When does the well (2 − r)²e^(−r) first bind in the s wave? Pointwise and averaged bounds

Take H = −∇² − g v(r) (ħ = 1, mass ½) in the continuum in three dimensions, with v(r) = (2 − r)²e^(−r). Bound states with ℓ = 0 appear at g = g₁, g₂, …. Write the radial function at zero energy as f/r, and bound g₁ by iterating from f₀ = 1 − e^(−r). Compare the start 1 − e^(−2r), and the case of v multiplied by e^(−r).

Bounds are rounded outwards (lower ones down, upper ones up), and Temple's parameter ρ is rounded down. Errors and gaps come from the printed numbers.

Let h = Gf be the bounded solution of −h″ = v f with h(0) = 0. G has a positive kernel and eigenvalues 1/gⱼ, so g₁ lies between the extremes of f/Gf for any positive f (Collatz–Wielandt). Put fₙ₊₁ = Gfₙ.

v f₀ = (4 − 4r + r²)e^(−r) − (4 − 4r + r²)e^(−2r)
f₁ = 13/8 − (2 + r²)e^(−r) + (3/8 − r/2 + r²/4)e^(−2r)
f₀/f₁ has its minimum 1/(13/8) = 8/13 ≈ 0.61538 at r = ∞, and has its maximum, from the slopes, 1/(3/4) = 4/3 ≈ 1.3333 at r = 0.
v f₁ = (13/2 − 13r/2 + 13r²/8)e^(−r) − (8 − 8r + 6r² − 4r³ + r⁴)e^(−2r) + (3/2 − 7r/2 + 27r²/8 − 3r³/2 + r⁴/4)e^(−3r)
f₂ = 4229/1944 − (13/4 + 13r²/8)e^(−r) + (9/8 − r/2 + 3r²/4 + r⁴/4)e^(−2r) − (49/972 − 10r/81 + 11r²/72 − 5r³/54 + r⁴/36)e^(−3r)
f₁/f₂ has its minimum (13/8)/(4229/1944) = 3159/4229 ≈ 0.74699 at r = ∞, and has its maximum, from the slopes, (3/4)/(251/324) = 243/251 ≈ 0.96813 at r = 0. Then f₃ and f₄ are found in the same way, but not written out.

G is symmetric, so aᵢ₊ⱼ = ∫₀^∞ v fᵢ fⱼ dr depends only on i + j, and each aₖ/aₖ₊₁ is a Rayleigh quotient above g₁.
a₀ = 4 − 4 + 2 − 4 + 2 − 1/2 + 4/3 − 4/9 + 2/27 = 25/54 ≈ 0.4629630
a₁ = 22217/41472 ≈ 0.5357108, a₀/a₁ = 19200/22217 ≈ 0.8642031
a₂ ≈ 0.66153996, a₁/a₂ ≈ 0.8097936
a₃ ≈ 0.83247654, a₂/a₃ ≈ 0.7946650
a₄ ≈ 1.0531572, a₃/a₄ ≈ 0.7904580

Temple's inequality needs a number ρ ≤ g₂. Here Tr G = ∫ r v dr = 2, so g₁ ≤ a₁/a₂ ≤ 0.8098 gives g₂ ≥ 1/(2 − 1/0.8098) ≥ 1.3. With ρ = 1.3, g₁ ≥ (ρaₖ₊₁ − aₖ)/(ρaₖ₊₂ − aₖ₊₁) if the numerator is positive, and k = 0 gives about 0.233461/0.324291. The row for fₙ gives the extremes of fₙ₋₁/fₙ, and then Temple's lower and Rayleigh's upper bound from the unrounded moments up to a₂ₙ, each pair with its relative gap.

iterate | least ratio | greatest | gap/g₁ | Temple | Rayleigh | gap/g₁
f₁ | 0.615 | 1.334 | 91% | 0.719 | 0.810 | 12%
f₂ | 0.746 | 0.969 | 28% | 0.7839 | 0.7905 | 0.84%
f₃ | 0.777 | 0.845 | 8.6% | 0.78846 | 0.78897 | 0.065%
f₄ | 0.7858 | 0.805 | 2.4% | 0.788812 | 0.7888512 | 0.0050%

A validated node count gives 0.78884153 < g₁ < 0.78884154, and g₂ ≈ 2.844. Measured from the middle of that interval, the last step divided the least ratio's error by 3.9 and Rayleigh's by 13. Knowing g₂ ≥ 2.84 would raise Temple's bound at f₂ to 0.7888354, and cut its error from 0.63% to 0.00078%.

Starting instead from f₀ = 1 − e^(−2r):
v f₀ = (4 − 4r + r²)e^(−r) − (4 − 4r + r²)e^(−3r)
f₁ = 16/9 − (2 + r²)e^(−r) + (2/9 − 8r/27 + r²/9)e^(−3r)
f₀/f₁ has its minimum 1/(16/9) = 9/16 = 0.5625 at r = ∞, and has its maximum, from the slopes, 2/(28/27) = 27/14 ≈ 1.9286 at r = 0.
v f₁ = (64/9 − 64r/9 + 16r²/9)e^(−r) − (8 − 8r + 6r² − 4r³ + r⁴)e^(−2r) + (8/9 − 56r/27 + 50r²/27 − 20r³/27 + r⁴/9)e^(−4r)
f₂ = 33877/13824 − (32/9 + 16r²/9)e^(−r) + (9/8 − r/2 + 3r²/4 + r⁴/4)e^(−2r) − (277/13824 − r/18 + 107r²/1728 − 7r³/216 + r⁴/144)e^(−4r)
f₁/f₂ has its minimum (16/9)/(33877/13824) = 24576/33877 ≈ 0.72545 at r = ∞, and has its maximum, from the slopes, (28/27)/(3253/3456) = 3584/3253 ≈ 1.1018 at r = 0.
a₀ = 4 − 4 + 2 − 8/3 + 8/9 − 4/27 + 4/5 − 4/25 + 2/125 = 2464/3375 ≈ 0.7300741
a₁ = 34615/46656 ≈ 0.7419196, a₀/a₁ = 608256/618125 ≈ 0.9840340
a₂ ≈ 0.87616739, a₁/a₂ ≈ 0.8467784
So a₁/a₂ gives g₁ ≤ 0.847, an error of 7.4% instead of 2.7%, and f₁/f₂ lies between 0.725 and 1.102, a gap of 48% instead of 28%.

For v multiplied by e^(−r), from f₀ = 1 − e^(−r):
v f₀ = (4 − 4r + r²)e^(−2r) − (4 − 4r + r²)e^(−3r)
f₁ = 11/72 − (3/8 − r/2 + r²/4)e^(−2r) + (2/9 − 8r/27 + r²/9)e^(−3r)
f₀/f₁ has an interior minimum just above 3.37 at r ≈ 0.15, and has its maximum 1/(11/72) = 72/11 ≈ 6.5455 at r = ∞.
v f₁ = (11/18 − 11r/18 + 11r²/72)e^(−2r) − (3/2 − 7r/2 + 27r²/8 − 3r³/2 + r⁴/4)e^(−4r) + (8/9 − 56r/27 + 50r²/27 − 20r³/27 + r⁴/9)e^(−5r)
f₂ = 6386641/172800000 − (11/192 − 11r/144 + 11r²/288)e^(−2r) + (73/2048 − 23r/256 + 27r²/256 − r³/16 + r⁴/64)e^(−4r) − (1292/84375 − 3512r/84375 + 758r²/16875 − 76r³/3375 + r⁴/225)e^(−5r)
f₁/f₂ has its minimum, from the slopes, (31/108)/(1105013/14400000) = 12400000/3315039 ≈ 3.7405 at r = 0, and has its maximum (11/72)/(6386641/172800000) = 26400000/6386641 ≈ 4.1336 at r = ∞.
a₀ = 2 − 1 + 1/4 − 8/3 + 8/9 − 4/27 + 1 − 1/4 + 1/32 = 91/864 ≈ 0.1053241
a₁ ≈ 0.026542336, a₀/a₁ ≈ 3.968154
a₂ ≈ 0.0068224296, a₁/a₂ ≈ 3.890452
a₃ ≈ 0.0017585580, a₂/a₃ ≈ 3.879559
a₄ ≈ 0.00045349631, a₃/a₄ ≈ 3.877778
Tr G = 3/8 = 0.375 and g₁ ≤ a₁/a₂ ≤ 3.891 allow ρ = 8.47. Temple's quotient at f₂ is about 0.00807256/0.00208256, so the moments give 3.8762 ≤ g₁ ≤ 3.87778, while f₁/f₂ lies between 3.74 and 4.14. These gaps are 0.041% and 10% of the node count's g₁ ≈ 3.877.